Sturmian bounds for Li₆H₉²⁶⁺ as a centred octahedron with a larger concentric cube

Nucleus 1 (charge 1) is at the origin; nuclei 2–7 (charge 3) are 0.8 from the origin along ±x, ±y and ±z; nuclei 8–15 (charge 1) are 1.2 from the origin along (±1,±1,±1). They are held fixed. An electron in ℝ³, at distances r₁, …, r₁₅ from them, has H = −½Δ − 1/r₁ − 3/r₂ − … − 3/r₇ − 1/r₈ − … − 1/r₁₅ in atomic units. We enclose its ground energy E.

Bounds are rounded outwards (lower ones down, upper ones up), and the ratios Mv/v up for E's lower bound and down for its upper one. Gaps and percentages of −E come from the printed bounds.

The point group Oh makes the sites within {2–7} and {8–15} equivalent. The table gives the distances Rᵢⱼ, the potential of the other charges Zⱼ, and ⟨H⟩ (rounded up) in each nucleus's own 1s orbital. Distances, overlaps and matrices are shown rounded, but used unrounded.
site | to 1 | to 2–7 | to 8–15 | Σ Zⱼ/Rᵢⱼ | 1s energy
1 | – | 0.8 (×6) | 1.2 (×8) | 29.2 | −20.1
2 | 0.8 | 1.13 (×4), 1.6 | 0.986 (×4), 1.79 (×4) | 20.0 | −24.3
8 | 1.2 | 0.986 (×3), 1.79 (×3) | 1.39 (×3), 1.96 (×3), 2.4 | 19.1 | −16.1
Site 2 gives E ≤ −24.3, and merging all 27 units of charge gives E ≥ −364.5.

In the inner product of −½Δ + k²/2, k/rᵢ = Σₙ Pᵢₙ/n, where Pᵢₙ projects on the n² Sturmians of shell n about site i (hydrogen orbitals, all with exponent k). So H ≥ −k²/2 exactly when K = Σ ZᵢPᵢₙ/n is at most k (Birman–Schwinger). Past shell N, replacing 1/n by 1/(N+1) raises K and gives a lower bound on E, while replacing it by 0 gives an upper bound. As Σₙ Pᵢₙ = 1, either leaves a finite matrix.

For N = 1, K ≤ 13.5 + ½Σ ZᵢPᵢ₁, and that sum's nonzero eigenvalues are those of Mᵢⱼ = S(Rᵢⱼ)Zⱼ, with the overlap S(R) = (1+kR)e^(−kR). For a positive v, the top one lies between the least and greatest (Mv)ᵢ/vᵢ (Collatz–Wielandt). At k = 15.2, S(0.8) = 6.9×10⁻⁵ and the rest are under 0.0005. With v = 1 the greatest ratio is 3.001. So K ≤ 13.5 + 3.001/2 ≤ 15.2, and E ≥ −115.52.
For the upper bound, K ≥ Σ ZᵢPᵢ₁. At k = 4, S(0.8) = 0.171, S(0.986) = 0.096, S(1.13) = 0.060, S(1.2) = 0.048, S(1.39) = 0.026, S(1.6) = 0.012, S(1.79) = 0.0064, S(1.96) = 0.0035 and S(2.4) = 0.00072. Here are M, with its columns summed over equivalent sites, and a v:
M | 1 | 2–7 | 8–15 | v | Mv/v
1 | 1 | 3.082 | 0.382 | 4 | 4.177
2 | 0.171 | 3.755 | 0.409 | 4 | 4.028
8 | 0.048 | 0.921 | 1.088 | 1 | 4.962
So K reaches 4.028 ≥ 4, and E ≤ −8.

More shells, with k tuned, give these bounds in interval arithmetic. Only functions invariant under Oh are needed, as the ground state is positive.
N | functions | tail 27/(N+1) | lower | upper | gap/(−E) | time
1 | 3 | 27/2 | −113 | −8 | 371% | 60 ms
2 | 8 | 9 | −60.6 | −12.5 | 170% | 50 ms
3 | 15 | 27/4 | −40.7 | −17.6 | 82% | 60 ms
4 | 25 | 27/5 | −31.7 | −22.0 | 34% | 50 ms
6 | 59 | 27/7 | −28.7 | −27.1 | 5.7% | 70 ms
8 | 114 | 3 | −28.38 | −28.11 | 0.96% | 90 ms
12 | 306 | 27/13 | −28.303 | −28.240 | 0.22% | 0.2 s
16 | 643 | 27/17 | −28.289 | −28.263 | 0.092% | 1.0 s
20 | 1164 | 9/7 | −28.285 | −28.271 | 0.050% | 3.2 s
From N = 12 to 20 the gap falls like N^−2.9. The upper bound passes site 2's −24.3 by N = 6. An uncertified Ritz calculation in 504 Gaussians gives −28.279.

A cut only misprices the weight beyond it. Here, uncertified, are the N = 20 trial state's weights ⟨Pᵢₙ⟩ in percent, the Gaussians' ⟨1/rᵢ⟩ = −∂E/∂Zᵢ, and the same derivative of the N = 2 lower bound.
site | n=1 | 2 | 3 | 4 | 5 | 6 | 7 | n>7 | ⟨1/rᵢ⟩ | at N=2
1 | 19.9 | 36.9 | 28.5 | 10.2 | 2.9 | 0.5 | 0.4 | 0.7 | 2.15 | 3.67
2 | 4.7 | 10.0 | 19.8 | 28.5 | 23.5 | 9.1 | 1.7 | 2.7 | 1.27 | 4.89
8 | 0.1 | 1.2 | 6.3 | 17.5 | 27.2 | 24.2 | 13.9 | 9.6 | 0.827 | 3.66
So ⟨−½Δ⟩ ≈ −28.28 + 2.15 + 18×1.27 + 8×0.827 ≈ 3.3. Cutting only some sites from 16 shells to 2 drops the lower bound from −28.29 to −40.65 for {2–7} (44% of −E), −34.00 for {8–15} (20%) and −28.37 for {1} (0.28%).

Changing the charge of {8–15}, at N = 16:
charge | E
0.25 | [−23.330, −23.308]
0.5 | [−24.983, −24.959]
0.75 | [−26.636, −26.611]
1 | [−28.289, −28.263]
1.25 | [−29.944, −29.917]
1.5 | [−31.599, −31.571]
E is concave in it, with slope −8⟨1/r₈⟩. So the chords from 1 to 0.25 and 1.5 prove 0.82 ≤ ⟨1/r₈⟩ ≤ 0.834.